Positive kernels for the spin-½ chain with Heisenberg couplings 2/(r² + 1) and short-range Ising bonds

Each site n ∈ ℤ has a spin Sₙ of length ½ (ħ = 1), and

H = Σₙ Σᵣ J(r) Sₙ·Sₙ₊ᵣ + Σₙ [0.5 SᶻₙSᶻₙ₊₁],

with J(r) = 2/(r² + 1) for every r ≥ 1. Bound the ground-state energy per site, e, with no cut-off on the range.

Bounds are rounded outwards (lower ones down, upper ones up), and each term of a lower bound, such as the self-energy, is rounded down. Gaps and percentages come from the printed numbers.

For a block of ℓ adjacent spins with total spin T, let Q(ℓ) = T² ≥ 0. Summed over positions, it holds each pair at distance r < ℓ with weight 2(ℓ − r), and each Sₙ² with weight ℓ. Since J = 1, 2/5, 1/5, 2/17, 1/13, 2/37, … is convex, the numbers a(ℓ) = [J(ℓ − 1) − 2J(ℓ) + J(ℓ + 1)]/2 are positive: a(4) = 23/1105, a(5) = 73/8177, a(6) ≈ 0.00441, a(7) ≈ 0.00241, …. Per site, the sum of a(ℓ)Q(ℓ) over ℓ ≥ 4 is ½G(0) Sₙ² + Σᵣ G(r) Sₙ·Sₙ₊ᵣ, where G equals J for r ≥ 3 and continues inwards along a straight line, G(2) = 24/85, G(1) = 31/85 and G(0) = 38/85. G is called a positive kernel because this operator is nonnegative. Odd blocks have half-integer spin and Q ≥ 3/4, so it is even at least (3/4)[a(5) + a(7) + …] ≥ 0.0099.

Taking that operator out of H leaves J − G = 54/85 at r = 1 and 2/17 at r = 2, the short-range terms, and the self-energy −(19/85) Sₙ² = −57/340. Apart from that constant, this is the sum of the translates of

K = (27/85) (S₁·S₂ + S₂·S₃) + (2/17) S₁·S₃ + (1/4) (Sᶻ₁Sᶻ₂ + Sᶻ₂Sᶻ₃),

and so at least K's lowest level per site. The sectors of K begin at −0.3782 for total Sᶻ = ±½ (3 states) and 213/680 ≈ 0.313 for ±3/2 (1). So e ≥ −0.3782 − 0.1677 + 0.0099 = −0.536.

A matrix-product state of bond dimension 24, with blocks of over 49 spins bounded piecewise by Cauchy–Schwarz, gives e ≤ −0.472. It has ⟨Q(4)⟩ = 0.78, ⟨Q(5)⟩ = 0.92, ⟨Q(6)⟩ = 0.88, ⟨Q(7)⟩ = 0.99 and ⟨Q(12)⟩ = 1.09. Its Σ a(ℓ)[⟨Q(ℓ)⟩ − min Q(ℓ)] over 4 ≤ ℓ ≤ 49 is 0.0258, which is 40% of the gap from −0.472 down to −0.536.

Using only blocks with ℓ ≥ 6 gives G(0), …, G(4) ≈ 0.1913, 0.1684, 0.1455, 0.1227, 0.09979, so J − G ≈ 0.8316, 0.2545, 0.0773, 0.0179. Sharing each remaining term unevenly among its copies on five spins gives

K = 0.1 S₁·S₂ + 0.3158 S₂·S₃ + 0.3158 S₃·S₄ + 0.1 S₄·S₅ + 0.2545 S₂·S₄ + 0.03865 S₁·S₄ + 0.03865 S₂·S₅ + 0.0179 S₁·S₅ + 0.1 Sᶻ₁Sᶻ₂ + 0.15 Sᶻ₂Sᶻ₃ + 0.15 Sᶻ₃Sᶻ₄ + 0.1 Sᶻ₄Sᶻ₅.

The sectors of K begin at −0.43374 for total Sᶻ = ±½, −0.223 for ±3/2 and 16813/40000 ≈ 0.420 for ±5/2. So e ≥ −0.4338 − 0.0718 (self-energy) + 0.0032 (odd blocks) − 0.0001 (rounding of the couplings) = −0.5025.

Below, couplings that fit in a cluster are bounded by minimizing over density matrices with equal left and right marginals. The longer ones are each set to their least value, −0.75 J(r), or absorbed in a kernel that equals J at those distances. It is the straight line, or an optimized one that may hold any squares of weighted sums of 25 adjacent spins and reweight the odd blocks. A gap is the distance to −0.472 as a fraction of |e| ≈ 0.472.

spins | ΣJ beyond the cluster | bond by bond | gap | straight line | gap | optimized | gap | its time
3 | 0.75 | −1.053 | 123% | −0.536 | 14% | −0.533 | 13% | 0.1 s
4 | 0.55 | −1.003 | 113% | −0.535 | 13% | −0.533 | 13% | 0.2 s
5 | 0.44 | −0.816 | 73% | −0.5021 | 6.4% | −0.501 | 6.1% | 0.2 s
6 | 0.36 | −0.794 | 68% | −0.502 | 6.4% | −0.501 | 6.1% | 0.3 s
7 | 0.30 | −0.713 | 51% | −0.490 | 3.8% | −0.489 | 3.6% | 0.5 s
8 | 0.26 | −0.701 | 49% | −0.490 | 3.8% | −0.489 | 3.6% | 3 s

Altogether −0.489 ≤ e ≤ −0.472. The lower bound comes from the table's optimized entry for eight spins, by a separate certificate that is not printed. On eight spins the optimized kernel leaves a gap of 0.017, 13 times smaller than the 0.229 from bounding far bonds one by one. The kernels there, and the uncertified means of Sₙ·Sₙ₊ᵣ, are:

r | J | straight-line G | optimized G | mean with the optimized G | in the trial state
0 | – | 0.082 | 0.082 | – | –
1 | 1.0 | 0.075 | 0.077 | −0.451 | −0.438
2 | 0.40 | 0.069 | 0.073 | 0.187 | 0.170
3 | 0.20 | 0.063 | 0.067 | −0.174 | −0.135
4 | 0.12 | 0.056 | 0.060 | 0.140 | 0.095
5 | 0.077 | 0.050 | 0.053 | −0.174 | −0.084
6 | 0.054 | 0.044 | 0.046 | 0.187 | 0.068
7 | 0.040 | 0.037 | 0.039 | −0.451 | −0.063